Order of two Bloch levels at Γ in a hexagonal lattice with plane group p6mm

A particle in the infinite continuum has H = −∇² + V, with

V = −C₁ + 0.5 C₂ − 0.6 C₃
C₁ = cos(2x − y) + cos(x − 2y) + cos(x + y)
C₂ = cos(3x − 2y) + cos(3x − y) + cos(2x − 3y) + cos(2x + y) + cos(x − 3y) + cos(x + 2y)
C₃ = cos 3x + cos 3y + cos(3x − 3y)

The coordinates are the phases bᵢ·r of the cell's reciprocal basis, so ∇² = ∂x² + ∂x∂y + ∂y², with energies in units of ħ²b₁²/2m. Reciprocal vectors G = (h, j) have integer entries, and |G|² = h² + hj + j².

At Bloch vector k = (0, 0), sector A is odd under (x, y) → (−y, −x) and (y, x). Sector B is even under (−y, −x), and odd under (−x, −x + y). Bound their lowest levels, E_A and E_B, and Δ = E_B − E_A.

Bounds are rounded outwards (lower ones down, upper ones up), and each term in a sum's upper bound is rounded up. Percentages, and bounds on Δ for this V, come from the printed numbers.

Term by term V ≥ −(1×3 + 0.5×6 + 0.6×3) = −7.8, and subdividing the cell proves V ≥ v = −6.31.

Sector A has symmetrized waves of kinetic energy 1, 3, 4, …, of which twelve are needed.

function | kinetic energy t | mean square
f₁ = cos x − cos y | 1 | 1
f₂ = cos(2x − y) − cos(x − 2y) | 3 | 1
f₃ = cos 2x − cos 2y | 4 | 1
f₄ = cos(3x − y) − cos(x − 3y) | 7 | 1
f₅ = cos(3x − 2y) − cos(2x − 3y) | 7 | 1
f₆ = cos(2x + y) − cos(x + 2y) | 7 | 1
f₇ = cos 3x − cos 3y | 9 | 1
f₈ = cos(4x − 2y) − cos(2x − 4y) | 12 | 1
f₉ = cos(4x − y) − cos(x − 4y) | 13 | 1
f₁₀ = cos(4x − 3y) − cos(3x − 4y) | 13 | 1
f₁₁ = cos(3x + y) − cos(x + 3y) | 13 | 1
f₁₂ = cos 4x − cos 4y | 16 | 1

C₁f₁ = −(1/2) f₁ − (1/2) f₃ + (1/2) f₄ + (1/2) f₆
C₂f₁ = (1/2) f₂ − (1/2) f₃ − (1/2) f₄ − (1/2) f₅ − (1/2) f₇ + (1/2) f₈ + (1/2) f₉ + (1/2) f₁₁
C₃f₁ = (1/2) f₃ − (1/2) f₄ − (1/2) f₅ + (1/2) f₁₀ − (1/2) f₁₁ + (1/2) f₁₂
Vf₁ = 0.5 f₁ + 0.25 f₂ − 0.05 f₃ − 0.45 f₄ + 0.05 f₅ − 0.5 f₆ − 0.25 f₇ + 0.25 f₈ + 0.25 f₉ − 0.3 f₁₀ + 0.55 f₁₁ − 0.3 f₁₂

So f₁ has energy θ = 1 + 0.5 = 1.5, and squared couplings (after normalization) w₂ = 0.25² = 0.0625, w₃ = 0.05² = 0.0025, w₄ = 0.45² = 0.2025, w₅ = 0.05² = 0.0025, w₆ = 0.5² = 0.25, w₇ = 0.25² = 0.0625, w₈ = 0.25² = 0.0625, w₉ = 0.25² = 0.0625, w₁₀ = 0.3² = 0.09, w₁₁ = 0.55² = 0.3025 and w₁₂ = 0.3² = 0.09. W = V − v is nonnegative with mean 6.81 in f₁, so Cauchy–Schwarz gives W ≥ |Wf₁⟩⟨Wf₁|/⟨f₁, Wf₁⟩ (Aronszajn). This rank-one term lifts the lowest level of −∇² + v from −5.31 to at least E, for any E between that and the next level, −3.31, at which Σ w/(t + v − E) ≤ 6.81²/(E + 5.31) − 6.81. At E = −3.32 the left side is 0.0625/0.01 + 0.0025/1.01 + 0.455/4.01 + 0.0625/6.01 + 0.0625/9.01 + 0.455/10.01 + 0.09/13.01 ≤ 6.250 + 0.003 + 0.114 + 0.011 + 0.007 + 0.046 + 0.007 = 6.438 and the right is at least 16.494, so E_A ≥ −3.32. V averages 0 in f₆, so f₁ + u f₆ has energy (1.5 − u + 7 u²)/(1 + u²), and u = 0.09 gives E_A ≤ 1.46.

Sector B starts at t = 1, 4, 7, …, of which six are needed.

function | t | mean square
g₁ = sin x − sin y − sin(x − y) | 1 | 3/2
g₂ = sin 2x − sin 2y − sin(2x − 2y) | 4 | 3/2
g₃ = sin(3x − 2y) − sin(3x − y) + sin(2x − 3y) − sin(2x + y) − sin(x − 3y) + sin(x + 2y) | 7 | 3
g₄ = sin 3x − sin 3y − sin(3x − 3y) | 9 | 3/2
g₅ = sin(4x − 3y) − sin(4x − y) + sin(3x − 4y) − sin(3x + y) − sin(x − 4y) + sin(x + 3y) | 13 | 3
g₆ = sin 4x − sin 4y − sin(4x − 4y) | 16 | 3/2

C₁g₁ = g₁ − g₂ − (1/2) g₃
C₂g₁ = g₂ + (1/2) g₃ − g₄ − (1/2) g₅
C₃g₁ = −(1/2) g₂ − (1/2) g₃ + (1/2) g₅ + (1/2) g₆
Vg₁ = −g₁ + 1.8 g₂ + 1.05 g₃ − 0.5 g₄ − 0.55 g₅ − 0.3 g₆

Here θ = 1 − 1 = 0, and w₂ = 1.8² = 3.24, w₃ = 1.05²×2 = 2.205, w₄ = 0.5² = 0.25, w₅ = 0.55²×2 = 0.605 and w₆ = 0.3² = 0.09. Now W has mean 5.31, and E = −2.89 lies between −5.31 and −2.31. The sum is 3.24/0.58 + 2.205/3.58 + 0.25/5.58 + 0.605/9.58 + 0.09/12.58 ≤ 5.587 + 0.616 + 0.045 + 0.064 + 0.008 = 6.320, against 5.31²/2.42 − 5.31 ≥ 6.341, so E_B ≥ −2.89. V averages 0 in g₂, so g₁ + u g₂ has energy (3.6 u + 4 u²)/(1 + u²), and u = −0.38 gives E_B ≤ −0.69.

So far −4.35 ≤ Δ ≤ 2.63, which leaves the order open. Now let P project on a sector's n functions of least kinetic energy, listed above or not. Ritz's upper bound ignores the rest. Schur's lower bound keeps the couplings to them, but lowers V to −6.31 among them. Aronszajn's lowers W = V + 6.31 ≥ 0 to WP(PWP)⁻¹PW, and also bounds the second level, which Temple's inequality needs.

sector | n | Ritz (upper) | Schur | Aronszajn | Temple | (upper − best lower)/splitting | time
A | 1 | 1.50 | −3.33 | −3.32 | no bound | 184% | 3 ms
A | 3 | 1.48 | 0.19 | 0.31 | no bound | 45% | 3 ms
A | 7 | 1.39 | 1.23 | 1.24 | 0.93 | 5.7% | 3 ms
A | 18 | 1.3105 | 1.3080 | 1.3081 | 1.2849 | 0.092% | 4 ms
A | 41 | 1.3085031 | 1.3084988 | 1.3084989 | 1.3084009 | 0.00016% | 5 ms
B | 1 | 0.00 | −3.46 | −2.89 | no bound | 110% | 3 ms
B | 3 | −1.14 | −1.42 | −1.39 | −1.78 | 9.5% | 3 ms
B | 7 | −1.3058 | −1.3151 | −1.3146 | −1.3411 | 0.34% | 3 ms
B | 17 | −1.313278 | −1.313290 | −1.313290 | −1.313383 | 0.00046% | 4 ms

Hence −2.6217931 ≤ Δ ≤ −2.6217769, and B is lower. Among all the levels at this k (uncertified), E_A is shared by bands 6 and 7 and E_B is band 2.

First-order perturbation theory gives Δ = −1.5. Second order gives 1.5 − 0.0625/2 − 0.0025/3 − 0.455/6 − 0.0625/8 − 0.0625/11 − 0.455/12 − 0.09/15 ≈ 1.335 for A, which is provably too high, by about 1.0% of |Δ|. For B it gives 0 − 3.24/3 − 2.205/6 − 0.25/8 − 0.605/12 − 0.09/15 ≈ −1.535, which is provably too low, by about 8.5% of |Δ|.

By Hellmann–Feynman, ⟨C⟩ is a level's slope in that term's amplitude. The means in the converged states are uncertified, and the last column is proved.

term | mean in f₁ | in state A | in g₁ | in state B | Δ without the term
C₁ | −1/2 | −0.17 | 1 | 2.05 | [−0.252, −0.251]
C₂ | 0 | −0.25 | 0 | −1.29 | [−2.10, −2.09]
C₃ | 0 | −0.01 | 0 | 1.01 | [−2.02, −2.01]